The critical coupling of a confined well in two dimensions

(a) A particle in two dimensions is kept in r < 1, with ψ = 0 at r = 1. It has H = p² − λv, with ħ = 1 and v = r²(1 − r²). Enclose the coupling λ₁ above which it has a negative level.
(b) Enclose the coupling λ₁ above which it has a negative level with angular momentum ℓ = 1. The rest is as in (a).

Bounds are rounded outwards (lower ones down, upper ones up), and β is rounded up. Gaps and percentages come from the rounded numbers as printed.

(a) The lowest state f is radial. Here ∇²f = f″ + f′/r, with weight r. The wall sets f(1) = 0. Let G invert f ↦ −∇²f; here Grⁿ = (1 − rⁿ⁺²)/((n + 2)²). Then 1/λ₁ is the top eigenvalue of the positive Birman–Schwinger operator K = Gv. The trace of K is (Gv)(0) = 1/16 − 1/36 = 5/144, so λ₁ ≥ 144/5 = 28.8.

For f > 0 and g = Kf, −∇²g = vf, so Barta's inequality and the Rayleigh quotient of g give inf f/g ≤ λ₁ ≤ ∫vfg/∫vg². Integrals use ∫rⁿ = 1/(n + 2) with the weight.

With f = 1, vf = r² − r⁴ and g = (1/144)h, where h = 5 − 9r⁴ + 4r⁶.
  (1 − r)(1 + r)(5 + 5r² − 4r⁴)(f/g − 144/5) = 1296r⁴/5 − 576r⁶/5 = r⁴(1296/5 − 576r²/5) ≥ 0
  ∫vfh = 5/4 − 5/6 − 9/8 + 13/10 − 1/3 = 31/120
  ∫vh² = 25/4 − 25/6 − 45/4 + 13 + 41/12 − 153/14 + 11/2 − 8/9 = 235/252
So λ₁ ≥ 144/5 = 28.8 and λ₁ ≤ 144·(31/120)/(235/252) = 46872/1175 < 39.9.

By the trace, K's other eigenvalues are at most 5/144 − 1175/46872 ≤ 0.0097 = β. This f has ∫vf² = 1/4 − 1/6 = 1/12, and Temple's inequality for K gives λ₁ ≥ (∫vfg − β∫vf²)/(∫vg² − β∫vfg) = (31/17280 − 0.0097·(1/12))/(235/5225472 − 0.0097·(31/17280)) > 35.7.

So 35.7 ≤ λ₁ ≤ 39.9, a gap of 11% of λ₁ itself. Numerically (uncertified) λ₁ ≈ 39.17. On the same scale the lower bounds 28.8, 28.8 and 35.7 miss it by 26%, 26% and 8.9%, and the upper by 1.9%.

(b) Writing ψ = re^(iθ)f(r) makes f a radial function in 4 dimensions, with ∇²f = f″ + 3f′/r and weight r³. Let G invert f ↦ −∇²f; here Grⁿ = (1 − rⁿ⁺²)/((n + 2)(n + 4)). The trace of K is (Gv)(0) = 1/24 − 1/48 = 1/48, so λ₁ ≥ 48.

Integrals use ∫rⁿ = 1/(n + 4) with the weight.

With f = 1, vf = r² − r⁴ and g = (1/48)h, where h = 1 − 2r⁴ + r⁶.
  (1 − r)(1 + r)(1 + r² − r⁴)(f/g − 48) = 96r⁴ − 48r⁶ = r⁴(96 − 48r²) ≥ 0
  ∫vfh = 1/6 − 1/8 − 1/5 + 1/4 − 1/14 = 17/840
  ∫vh² = 1/6 − 1/8 − 2/5 + 1/2 + 1/7 − 1/2 + 5/18 − 1/20 = 31/2520
So λ₁ ≥ 48 and λ₁ ≤ 48·(17/840)/(31/2520) = 2448/31 < 78.97.

With f = 1 − 2r⁴ + r⁶, vf = r² − r⁴ − 2r⁶ + 3r⁸ − r¹⁰ and g = (1/1680)h, where h = 25 − 70r⁴ + 35r⁶ + 42r⁸ − 42r¹⁰ + 10r¹².
  (25 + 25r² − 45r⁴ − 10r⁶ + 32r⁸ − 10r¹⁰)(f/g − 336/5) = 1344r⁴ + 672r⁶ − 10752r⁸/5 + 672r¹⁰ = 672r⁶(r² − 8/5)² + r⁴(1344 − 26208r²/25) ≥ 0
  ∫vfh = 25/6 − 25/8 − 12 + 15 + 61/7 − 91/4 + 143/18 + 33/4 − 94/11 + 3 − 5/13 = 19483/72072
  ∫vh² = 625/6 − 625/8 − 350 + 875/2 + 375 − 875 + 2845/18 + 2595/4 − 518 − 21/2 + 2716/13 − 123 + 94/3 − 25/8 = 1399/234
So λ₁ ≥ 336/5 = 67.2 and λ₁ ≤ 1680·(19483/72072)/(1399/234) < 75.97.

By the trace, K's other eigenvalues are at most 1/48 − 15389/1168980 ≤ 0.0077 = β. This f has ∫vf² = 1/6 − 1/8 − 2/5 + 1/2 + 1/7 − 1/2 + 5/18 − 1/20 = 31/2520, and Temple's inequality for K gives λ₁ ≥ (∫vfg − β∫vf²)/(∫vg² − β∫vfg) = (19483/121080960 − 0.0077·(31/2520))/(1399/660441600 − 0.0077·(19483/121080960)) > 75.27.

So 75.27 ≤ λ₁ ≤ 75.97, a gap of 0.92% of λ₁ itself. Numerically (uncertified) λ₁ ≈ 75.825. On the same scale the lower bounds 48.00, 48.00, 67.20 and 75.27 miss it by 37%, 37%, 11% and 0.73%, and the upper bounds 78.97 and 75.97 by 4.1% and 0.19%.